24 + 24 unequal charges on the sphere S³ with the Yukawa repulsion exp(−2r)/r

48 classical particles lie on the unit sphere in ℝ⁴: 24 of kind A with charge q = 1 and 24 of kind B with charge q = 3. A pair at chord distance r has the energy qq′ times exp(−2r)/r. Enclose the lowest total energy E₀.

Bounds are rounded outwards (lower ones down, upper ones up). Unless stated otherwise, gaps come from the printed bounds.

Write exp(−2r)/r as f(t), with t = x·y = 1 − r²/2. The zonal polynomials of S³ are P₁ = t, P₂ = (4t² − 1)/3, P₃ = 2t³ − t, P₄ = (16t⁴ − 12t² + 1)/5, … By the addition theorem, Σ_ij z_i z_j P_k(t_ij) ≥ 0 for any weights z.

First take z = q. Then any h = Σ c_k P_k ≤ f with c₁, c₂, … ≥ 0 gives E₀ ≥ [9216c₀ − 240h(1)]/2, as Σq = 96 and Σq² = 240. That is the Delsarte–Yudin problem for M = 192/5 ≈ 38.4 equal particles. If their low multipoles vanished, a particle's partners would have Σ t^j = M⟨t^j⟩ − 1, with the uniform average ⟨t^j⟩, that is −1, 8.6, −1, 3.8, −1, 2, … The best h of degree m touches f at the nodes t of their Gauss or Radau rule, with weights w, and proves 120 Σ w f. The table uses the unrounded t and w.
m | t (w) | f(t) | lower bound
1 | −0.027 (37.4) | 0.03973 | 178
2 | −1 (7.29), 0.209 (30.11) | 0.009158, 0.06423 | 240
3 | −0.524 (17.99), 0.434 (19.41) | 0.01744, 0.1120 | 298.4
4 | −1 (2.48), −0.320 (19.89), 0.521 (15.03) | 0.009158, 0.02389, 0.1444 | 320.2
5 | −0.737 (8.24), −0.095 (17.64), 0.586 (11.52) | 0.01289, 0.03504, 0.1783 | 333.26
6 | −1 (0.92), −0.622 (9.96), −0.014 (16.01), 0.604 (10.51) | 0.009158, 0.01514, 0.04066, 0.1892 | 335.87

A single h touches f at the same t for all pairs, whatever their charges. Instead give pairs of the kinds a and b their own h_ab = c_ab + Σ G_k[a, b] P_k ≤ f. If the matrices G_k are positive semidefinite, each multipole term T_k = ½ Σ_ij q_i q_j G_k[a_i, a_j] P_k(t_ij) is nonnegative, and E is a constant plus Σ_pairs qq′(f − h_ab) + Σ T_k. A certificate of degree 4, checked in interval arithmetic, is
h_AA = 0.08595 + 0.1926 P₁ + 0.1936 P₂ + 0.1499 P₃ + 0.0721 P₄
h_AB = 0.08533 + 0.18 P₁ + 0.1746 P₂ + 0.1222 P₃ + 0.0514 P₄
h_BB = 0.08355 + 0.1683 P₁ + 0.1575 P₂ + 0.1004 P₃ + 0.0368 P₄
The G_k pass an exact positivity test, with determinants 1.5×10⁻⁵, 6.8×10⁻⁶, 0.00012, 1.1×10⁻⁵. The constant is qq′c_ab for each pair, less ½q² Σ_k G_k[a, a] for each particle:
E₀ ≥ 276 × 0.08595 + 1728 × 0.08533 + 2484 × 0.08355 − 12 × 0.6082 − 108 × 0.463 = 321.40824.

Semidefinite programs give the best certificates. The middle columns are the dual optimum's nearest shell with at least 0.05 partners, as t (partners), and are uncertified.
degree | A around A | A around B | B around B | lower bound | seconds
1 | 0.005 (23) | −0.016 (24) | −0.038 (23) | 178 | 0.04
2 | 0.257 (19.27) | 0.225 (18.96) | 0.192 (18.69) | 240 | 0.06
4 | 0.613 (11.72) | 0.551 (8.1) | 0.487 (10.14) | 321.5 | 0.1
6 | 0.75 (6.41) | 0.65 (5.16) | 0.547 (7.93) | 339.46 | 0.2
8 | 0.776 (3.57) | 0.667 (5.73) | 0.544 (7.42) | 340.87 | 0.2
13 | 0.774 (2.89) | 0.672 (5.92) | 0.555 (6.71) | 341.48 | 0.6
22 | 0.775 (2.71) | 0.672 (6.02) | 0.555 (6.65) | 341.49 | 0.9

The best of 800 numerical descents has its nearest pairs in these ranges (up to four in a row).
pairs | t (partners) | energy of all such pairs
A around A | 0.84 to −0.97 (23) | 27.182
A around B | 0.74 to −1 (24) | 143.354
B around B | 0.62 to 0.44 (6.83), 0.27 (0.08), 0.17 to −0.88 (15.58), −0.94 to −0.96 (0.5) | 172.025
So 341.49 ≤ E₀ ≤ 342.57. Relative to the correlation energy (the 214.9 saved over random positions), the gap is 3.1% with a single h of degree 6, and with matrices 77% at degree 1, 48% at 2, 9.8% at 4, 1.4% at 6, 0.79% at 8, 0.51% at 13 and 0.50% at 22.

From unrounded values, the last gap comes from f − h on AB pairs (24%), f − h on BB pairs (16%), T₈ (10%), T₇ (9%) and other terms, each no larger (41% in all). In the degree-22 certificate, the top eigenvectors of G₁, G₂, …, times the charges, weight a B 2.67, 2.47, 2.2, 1.84, 1.4, 0.88, 0.25, −0.53 times as much as an A, against the charge ratio 3.